A particle in a convex triangle

The vertices are A(0, 0), B(2, 1) and C(1, 2). Bound the lowest eigenvalue λ of the continuum −∇² with hard walls.

Bounds are rounded outwards (lower ones down, upper ones up), and mean energies are rounded up. Gaps come from the printed bounds.

Each side has a linear function d that vanishes on it, and a point's distance from it is d/|∇d|.

side | function | length | value at (1, 1) | length/distance
AB | d₁ = 2y − x | √5 | 1 | 5
BC | d₂ = 3 − x − y | √2 | 1 | 2
CA | d₃ = 2x − y | √5 | 1 | 5

The area is S = 1.5, the perimeter P = 5.8863, and the last column adds up to Q = 12.000. As d₁ + d₂ + d₃ = 3, the inradius is R ≤ 3/(√5 + √2 + √5) ≤ 0.5097. With j = 2.4048255… the first zero of J₀, the classical inequalities for convex regions give:

name | inequality | bound
Hersch | λ ≥ (π/2R)² | 9.497
Makai | λ ≥ (πP/4S)² | 9.499
Faber–Krahn | λ ≥ πj²/S | 12.11
Pólya–Szegő | λ ≤ j²Q/2S | 23.14
Pólya | λ ≤ (πP/2S)² | 38.00

Next, |∇ψ|² = (∂yψ)² + (∂xψ)². The longest chords in these directions are (3/2)×(0, 1) (between C and (1, 1/2)) and (3/2)×(1, 0) (between B and (1/2, 1)). On a chord t×v, the squared derivative along v costs at least π²/t², so λ ≥ π²(4/9 + 4/9) ≥ 8.772.

Barta's bound is the infimum of −∇²φ/φ for a positive φ. With φ = d₁ d₂ d₃ that ratio is

2/(d₁d₂) + 8/(d₁d₃) + 2/(d₂d₃).

Exact Bernstein coefficients on 12 triangles show it to be at least 10.9. At (1.2, 1.2), where d = (1.2, 0.6, 1.2), it is 11.11. This bound is below Faber–Krahn's.

Crouzeix–Raviart elements prove λ₂ ≥ 32.3, so Temple's bound is mean − variance/(32.3 − mean). The trial states are d₁d₂d₃ times a polynomial. The mean energy and variance below belong to the polynomial that is best for Temple, and Rayleigh's upper bound has its own.

degree | terms | mean | variance | Temple | Rayleigh | gap/Rayleigh | time
0 | 1 | 18.67 | 211.6 | 3.14 | 18.67 | 83% | 5 ms
1 | 3 | 17.114 | 85.9 | 11.45 | 17.114 | 33% | 5 ms
2 | 6 | 16.94 | 16.2 | 15.88 | 16.54 | 4.0% | 6 ms
4 | 15 | 16.430 | 1.42 | 16.340 | 16.366 | 0.16% | 10 ms
6 | 28 | 16.363644 | 0.0337 | 16.36152 | 16.36238 | 0.0053% | 20 ms
8 | 45 | 16.362363 | 0.0026 | 16.36219 | 16.36236 | 0.0010% | 20 ms

Lehmann–Goerisch with 361 quintic finite-element functions gives 16.3623516 ≤ λ ≤ 16.3623521.